Closed-walk bounds for the Γ-matrix Kitaev model on a four-coordinated hexagonal net, K = (1, 1, 1)

Spins 3/2, each with five anticommuting Hermitian matrices Γ that square to 1, sit on an infinite four-coordinated hexagonal net. Its 3D cell has six sites (A1 to A6), and A1(1,1,0) is A1 shifted by (1,1,0) cells. Each cell's twelve bonds form three symmetry classes:
class 1, K₁ = 1: A1–A6, A2–A3, A4–A5 (making dimers)
class 2, K₂ = 1: A1–A1(1,1,0), A2–A2(1,1,0), A3–A3(0,1,0), A4–A4(0,1,0), A5–A5(1,0,0), A6–A6(1,0,0) (making chains)
class 3, K₃ = 1: A1–A2, A3–A4, A5–A6(0,0,1) (making dimers)
A site uses a different Γ for each of its bonds in H = Σ K ΓᵢΓⱼ. Bound the ground-state energy per site, e, without assuming a flux sector.

Bounds are rounded outwards (lower ones down, upper ones up), and any percentage after “over” down. Gaps come from the printed bounds.

Kitaev's mapping turns H into free Majorana fermions with conserved bond signs uᵢⱼ = −uⱼᵢ = ±1. For the best signs, e = −⟨|ε|⟩/2, averaged over the eigenvalues ε of Mᵢⱼ = iKuᵢⱼ. Row sums show |ε| ≤ 4. The moments μₙ = ⟨εⁿ⟩ count closed walks, and odd loops cancel against their reverses. Let w₁, w₂, w₃, w₄ be the mean product of iu around these loops, from −1 (π flux) to 1:
w₁: A3–A4–A4(0,1,0)–A3(0,1,0), three squares a cell
w₂: A3–A4–A4(0,1,0)–A4(0,2,0)–A3(0,2,0)–A3(0,1,0), three hexagons a cell
w₃: A3–A4–A4(0,1,0)–A4(0,2,0)–A4(0,3,0)–A3(0,3,0)–A3(0,2,0)–A3(0,1,0), three octagons a cell
w₄: A4–A5–A5(1,0,0)–A4(1,0,0)–A4(1,1,0)–A5(1,1,0)–A5(0,1,0)–A4(0,1,0), three octagons a cell
With ΣK² = 4 at A1,
  μ₂ = 4
  μ₄ = 28 + 4w₁
  μ₆ = 232 + 72w₁ + 6w₂
  μ₈ = 2096 + 1008w₁ + 152w₂ + 8w₃ + 8w₄

Cauchy–Schwarz gives e ≥ −√μ₂/2 ≥ −1.0000. An even polynomial that touches t = |ε| from above at 3/2 and 5/2 uses more:
  17775 + 15244t² − 1328t⁴ + 64t⁶ − 30720t = (2t − 3)²(2t − 5)²(79 + 32t + 4t²) ≥ 0.
Averaging gives 30720⟨|ε|⟩ ≤ 56415 − 704w₁ + 384w₂, which is at most 57503, at w₁ = −1 and w₂ = 1. So e ≥ −57503/61440 > −0.9360.

For a trial sector, take u = 1 along each bond as listed, but −1 on A1–A1(1,1,0), A2–A2(1,1,0), A5–A5(1,0,0), A6(0,1,0)–A6(1,1,0), A1(0,1,0)–A2(0,1,0) and A3(0,1,0)–A4(0,1,0), repeated by (1,2,0), (1,0,0) and (0,0,1). Then w₁ = −1, w₂ = 1, w₃ = −1 and w₄ = −1, and this sector has μ₄ = 24 and μ₆ = 166. Hölder's inequality gives e ≤ −√(μ₂³/μ₄)/2 ≤ −0.8164, and polynomials under |ε| of degree 8, 12 and 32 give −0.8884, −0.9059 and −0.9206. An uncertified band sum is −0.9211.

Any even polynomial above |ε| on [0, 4] bounds e from below once every loop is given its worst flux. A linear program picks one of each degree, and Sturm's theorem checks it. An entry keeps the bound of an earlier polynomial, of the same or a lower degree, where that is higher. The last two columns describe the uncertified optimum, and like the gap they use the loop relations.
degree | loop types | e ≥ | with loop relations | relative gap to −0.9206 | touches at t | w₁, w₂, w₃, w₄
2 | 0 | −1.0000 | −1.0000 | 8.6% | 2.0 | –
4 | 1 | −0.9701 | −0.9701 | 5.4% | 1.8, 4.0 | −1
6 | 2 | −0.9328 | −0.9328 | 1.3% | 1.2, 2.7 | −1, 1
8 | 4 | −0.9302 | −0.9302 | 1.0% | 1.2, 2.6, 4.0 | −1, 1, −1, −1
10 | 10 | −0.9255 | −0.9249 | 0.47% | 1.0, 2.1, 2.8 | −1, 1, −1, −1
12 | 36 | −0.9255 | −0.9243 | 0.40% | 0.9, 2.0, 2.8, 4.0 | −1, 1, −1, −1
14 | 159 | −0.9255 | −0.9228 | 0.24% | 0.8, 1.8, 2.6, 3.0 | −0.99, 1, −0.99, −0.99
Loops of types 1 and 2 merge into one of type 3, whose sign is their product. That relation requires −w₁ + w₂ + w₃ ≤ 1. Without the relations, the optimum at degree 10 has w₁ = −1, w₂ = 1 and w₃ = 0.09, which makes the left side 2.09.

The best lower bound is the table's entry for degree 14 with loop relations, from a separate polynomial that isn't printed. So −0.9228 ≤ e ≤ −0.9206. At degree 14 with the loop relations, w₁ ≥ −0.9 would force e ≥ −0.9202, so over 95% of those squares have π flux; and w₂ ≤ 0.87 would force e ≥ −0.9204, so over 93% of those hexagons have zero flux; and w₃ ≥ −0.82 would force e ≥ −0.9204, so over 91% of those octagons have π flux. Only w₁, w₂ and w₃ were tested in this way.